A spin glass with local fields on the square lattice, repeating every 30 sites

The infinite square lattice consists of the integer points (x, y), with metric R² = x² + y². Spins σ = ±1 have H = −Σ J σσ′ − Σ η σ, with bonds on the pairs at R² = 1. The couplings have periods (6,0) and (0,5). Counting x from 0 along each row, the rows y = 0 to 4 of a cell are abcdef, ghijkl, mnopqr, stuvwx, yzABCD. Two letters name a bond, which may cross into the next cell. Unless listed, J = 1 and η = 0.

Sample 1: J = −1 on ef, gm, hi, io, kl, mr, op, qr, vB, yz; η = −1 on h, k, s, w; η = 1 on b, c, i, u; η = −2 on f, x; η = 2 on a, d, g, m, q, r, v, B, D.
Sample 2: J = −1 on ab, dB, ij, jk, nt, qw, rx, st, uA, wx; η = −1 on f, g, p, u; η = 1 on a, j, n, D; η = −2 on w; η = 2 on i, o.
Sample 3: J = −1 on ij, jp, kq, pq, qr, sx, BC, CD; η = −1 on j, o, y; η = 1 on g, p, C; η = −2 on f, w; η = 2 on m, u, v.
Sample 4: J = −1 on eC, no, ou, AB; η = 1 on l, v, C; η = −2 on d, n, o, B; η = 2 on k, z, D.

Bound each sample's ground-state energy per cell, E₀, over all configurations of the infinite lattice.

Per cell, E = −S + 2W, where S is the sum of the strengths |J| and |η|, and W is that sum over the broken (positive) terms. A loop with a negative product of J, or a path [a…b] with a negative product of J and its two end fields, must break one of these terms. If such loops and paths are weighted so that those through each term add to at most its strength, their total weight is at most W. Those tried here repeat no letter, paths have at most 6 terms, and loops must close in the infinite lattice.

Sample 1 has S = 90. Its shortest candidates have 3 terms ([af], [bh], [fD], [gh], [gm], [kq], [mr], [ms], [qr], [qw], [rx], [vB], [vw], [xD]), and the best weights give W ≥ 11. Breaking af, fD, kq, vB, xD, h, m, r, w in every cell (a single letter is a field) would pay for these, but gives abzy no break. Allowing up to 4, 5 terms (56, 153 candidates) gives 16, 18.
The certificate puts weight 1 on [af], [gm], [gh], [qr], [vB], [xD], abzy, bcih, efDC, mrxs, opvu, [djk], [stu], [vwx], [wCB], [aglf], [ionm], [qklr]. So E₀ ≥ −90 + 2·18 = −54.
Setting σ = +1 on the whole cell breaks ef, gm, hi, io, kl, mr, op, qr, vB, yz, f, h, k, s, w, x, so W = 18 and E₀ = −54. The shortest loops and paths proved 61% of W. A ground state can break terms with spare strength only at zero density, and here these are cd, cA, de, dB, ek, hn, ij, jp, nt, pq, qw, sy, tz, uA, yD, zA, AB, b, c, d, D.

Sample 2 has S = 74. Its shortest candidates have 3 terms ([af], [ag], [fD], [ij], [jp], [op], [ou]), and the best weights give W ≥ 5. Breaking fD, ij, ou, a, p in every cell would pay for these, but gives abhg no break. Allowing up to 4, 5 terms (33, 61 candidates) gives 12, 13.
The certificate puts weight 1 on [fD], [ou], cdji, deCB, mrxs, stzy, uvBA, wxDC; 1/2 on [ag], [jp], [op], abhg, jkqp, pqwv, [gmn], [abhn], [jkqw], [opvw]. So E₀ ≥ −74 + 2·13 = −48.
Setting σ = −1 only on t, u, v, w, B, C breaks ab, eC, ij, jk, ou, pv, rx, tz, AB, CD, f, g, p, so W = 13 and E₀ = −48. The shortest loops and paths proved 38% of W.

Sample 3 has S = 76. Its shortest candidates have 3 terms ([op], [ou], [vw], [wC]), and the best weights give W ≥ 3. Breaking vw, wC, o in every cell would pay for these, but gives cdji no break. Allowing up to 4, 5 terms (27, 59 candidates) gives 19/2, 11.
The certificate puts weight 1 on [op], [vw], [wC], cdji, deCB, jkqp, qrxw, sxDy, [fag], [flrm], [uAzy]. So E₀ ≥ −76 + 2·11 = −54.
Setting σ = −1 only on j, q, w, x, C breaks dj, eC, jk, rx, vw, xD, f, o, y, C, so W = 11 and E₀ = −54. The shortest loops and paths proved 27% of W.

Sample 4 has S = 77. Its shortest candidates have 3 terms ([BC], [no], [vB]), and the best weights give W ≥ 3. Breaking no, vB, BC in every cell would pay for these, but gives cdBA no break. Allowing up to 4, 5 terms (17, 48 candidates) gives 9, 10.
The certificate puts weight 1 on [vB], [BC], cdBA, efDC, hion, opvu, [djk], [dek], [ntz], [lrmn]. So E₀ ≥ −77 + 2·10 = −57.
Setting σ = −1 only on d, o, B breaks cd, de, dj, eC, io, op, vB, BC, n, so W = 10 and E₀ = −57. The shortest loops and paths proved 30% of W.

All this took 0.2 s, with the cell's loops and paths already listed.